Three lower bounds compared for a sextic single well

(a) A particle on the line has H = −d²/dx² + V with V = 2x⁶ − x⁴/20 + x³/20 + x² (ħ²/2m = 1). E₀ is its lowest energy. Bound E₀ by a solvable potential, by a factorization and by Temple's inequality.
(b) As in (a), with V = 2x⁶ − x⁴/20 + x³/20 + 2x².

Bounds are rounded outwards (lower ones down, upper ones up), and energy variances are rounded up. Gaps, percentages and ratios of misses come from the rounded numbers as printed.

(a) The harmonic potential V₀ = 49x²/36 has levels eₙ = (7/6)(2n + 1). Since
  V − V₀ + 1/12 = 2x⁶ − x⁴/20 + x³/20 − 13x²/36 + 1/12 = (x − 1/2)²[2x²(x + 1/2)² + (19/20)(x + 10/19)² + 31/4503] + (361/56880)(x + 30/19)² ≥ 0
min–max gives E₀ ≥ 7/6 − 1/12 = 13/12.

For real W(x), integrating ‖ψ′ + Wψ‖² by parts gives H = A†A + U, with A = d/dx + W and U = V + W′ − W². As A†A ≥ 0, E₀ ≥ inf U, and a number lies under U if the difference can be written with no negative term. With W = bx³ + ax, U = (2 − b²)x⁶ − (2ab + 1/20)x⁴ + x³/20 + (−a² + 3b + 1)x² + a, and inf U is largest near a = 1.51 and b = 0.707. For W = 2x³/3 + 3x/2,
  W′ = 2x² + 3/2 and W² = 4x⁶/9 + 2x⁴ + 9x²/4
  U = 14x⁶/9 − 41x⁴/20 + x³/20 + 3x²/4 + 3/2
  U − 3/2 = 14x⁶/9 − 41x⁴/20 + x³/20 + 3x²/4 = (14/9)x²(x² − 2/3)² + (13/540)x²(x + 27/26)² + 2753x²/84240 ≥ 0
so E₀ ≥ 3/2 = 1.5.

Let E₁ be the next level. The harmonic potential V₀ = 25x²/9 has levels eₙ = (5/3)(2n + 1). Since
  V − V₀ + 351/512 = 2x⁶ − x⁴/20 + x³/20 − 16x²/9 + 351/512 = (x + 3/4)²[2x²(x − 3/4)² + (13/6)(x − 3/4)² + x²/30] + 47x²/5760 ≥ 0
min–max gives E₁ ≥ 5 − 351/512 = 2209/512 > 17/4. If E₁ ≥ ρ, then (H − E₀)(H − ρ) ≥ 0, so a state of mean energy η < ρ and variance σ² gives Temple's bounds η − σ²/(ρ − η) ≤ E₀ ≤ η.

For ψ = φ = e^(−5x²/4), (H − 2)ψ = (2x⁶ − x⁴/20 + x³/20 − 21x²/4 + 1/2)φ. Averaging over the normalized φ², x is Gaussian with mean 0 and variance 1/5, so ⟨x²⟩ = 1/5, ⟨x³⟩ = 0, ⟨x⁴⟩ = 3/25, ⟨x⁵⟩ = 0, ⟨x⁶⟩ = 3/25, ⟨x⁷⟩ = 0, ⟨x⁸⟩ = 21/125, ⟨x⁹⟩ = 0, ⟨x¹⁰⟩ = 189/625 and ⟨x¹²⟩ = 2079/3125. Then
  (ψ, (H − 2)ψ) = ⟨2x⁶ − x⁴/20 + x³/20 − 21x²/4 + 1/2⟩ = 6/25 − 3/500 − 21/20 + 1/2 = −79/250
  ‖(H − 2)ψ‖² = ⟨4x¹² − x¹⁰/5 + x⁹/5 − 8399x⁸/400 − x⁷/200 + 1011x⁶/400 − 21x⁵/40 + 2201x⁴/80 + x³/20 − 21x²/4 + 1/4⟩ = 8316/3125 − 189/3125 − 176379/50000 + 3033/10000 + 6603/2000 − 21/20 + 1/4 = 93893/50000
so η = 2 − 79/250 = 421/250 and σ² = 93893/50000 − (79/250)² < 1.78. Thus E₀ ≥ 421/250 − 1.78/(17/4 − 421/250) > 0.990.

So 1.500 ≤ E₀ ≤ 1.684, a gap of 11% of the zero-point energy. Numerically (uncertified) E₀ ≈ 1.6023. On the same scale the lower bounds 1.083, 1.500 and 0.990 miss it by 32%, 6.4% and 38%, and the upper by 5.1%. Here the factorization comes 0.5193/0.1023 ≈ 5.1 times closer than the solvable potential.

(b) The harmonic potential V₀ = 9x²/4 has levels eₙ = (3/2)(2n + 1). Since
  V − V₀ + 3/50 = 2x⁶ − x⁴/20 + x³/20 − x²/4 + 3/50 = (x + 1/2)²[2x²(x − 1/2)² + (9/10)(x − 1/2)² + x²/20] + x²/16 + 3/800 ≥ 0
min–max gives E₀ ≥ 3/2 − 3/50 = 36/25.

With W = bx³ + ax, U = (2 − b²)x⁶ − (2ab + 1/20)x⁴ + x³/20 + (−a² + 3b + 2)x² + a, and inf U is largest near a = 1.75 and b = 0.616. For W = 2x³/3 + 26x/15,
  W′ = 2x² + 26/15 and W² = 4x⁶/9 + 104x⁴/45 + 676x²/225
  U = 14x⁶/9 − 85x⁴/36 + x³/20 + 224x²/225 + 26/15
  U − 26/15 = 14x⁶/9 − 85x⁴/36 + x³/20 + 224x²/225 = x²(x − 7/8)²[(14/9)(x + 7/8)² + 1/192] + (1/64)x²(x + 227/120)² + 439x²/18432 ≥ 0
so E₀ ≥ 26/15 > 1.733.

The harmonic potential V₀ = 169x²/36 has levels eₙ = (13/6)(2n + 1). Since
  V − V₀ + 21/16 = 2x⁶ − x⁴/20 + x³/20 − 97x²/36 + 21/16 = (x + 5/6)²[2x²(x − 5/6)² + (491/180)(x − 1214/1473)² + 13381/530280] + (1/16)(x − 5/81)² + 1687/209952 ≥ 0
min–max gives E₁ ≥ 13/2 − 21/16 = 83/16 > 5.

For ψ = φ = e^(−3x²/2), (H − 2)ψ = (2x⁶ − x⁴/20 + x³/20 − 7x² + 1)φ. Averaging over the normalized φ², x is Gaussian with mean 0 and variance 1/6, so ⟨x²⟩ = 1/6, ⟨x³⟩ = 0, ⟨x⁴⟩ = 1/12, ⟨x⁵⟩ = 0, ⟨x⁶⟩ = 5/72, ⟨x⁷⟩ = 0, ⟨x⁸⟩ = 35/432, ⟨x⁹⟩ = 0, ⟨x¹⁰⟩ = 35/288 and ⟨x¹²⟩ = 385/1728. Then
  (ψ, (H − 2)ψ) = ⟨2x⁶ − x⁴/20 + x³/20 − 7x² + 1⟩ = 5/36 − 1/240 − 7/6 + 1 = −23/720
  ‖(H − 2)ψ‖² = ⟨4x¹² − x¹⁰/5 + x⁹/5 − 11199x⁸/400 − x⁷/200 + 1881x⁶/400 − 7x⁵/10 + 489x⁴/10 + x³/10 − 14x² + 1⟩ = 385/432 − 7/288 − 26131/11520 + 209/640 + 163/40 − 7/3 + 1 = 11521/6912
so η = 2 − 23/720 = 1417/720 and σ² = 11521/6912 − (23/720)² < 1.67. Thus E₀ ≥ 1417/720 − 1.67/(5 − 1417/720) > 1.417.

So 1.733 ≤ E₀ ≤ 1.969, a gap of 13% of the zero-point energy. Numerically (uncertified) E₀ ≈ 1.8332. On the same scale the lower bounds 1.440, 1.733 and 1.417 miss it by 21%, 5.5% and 23%, and the upper by 7.4%. Here the factorization comes 0.3932/0.1002 ≈ 3.9 times closer than the solvable potential.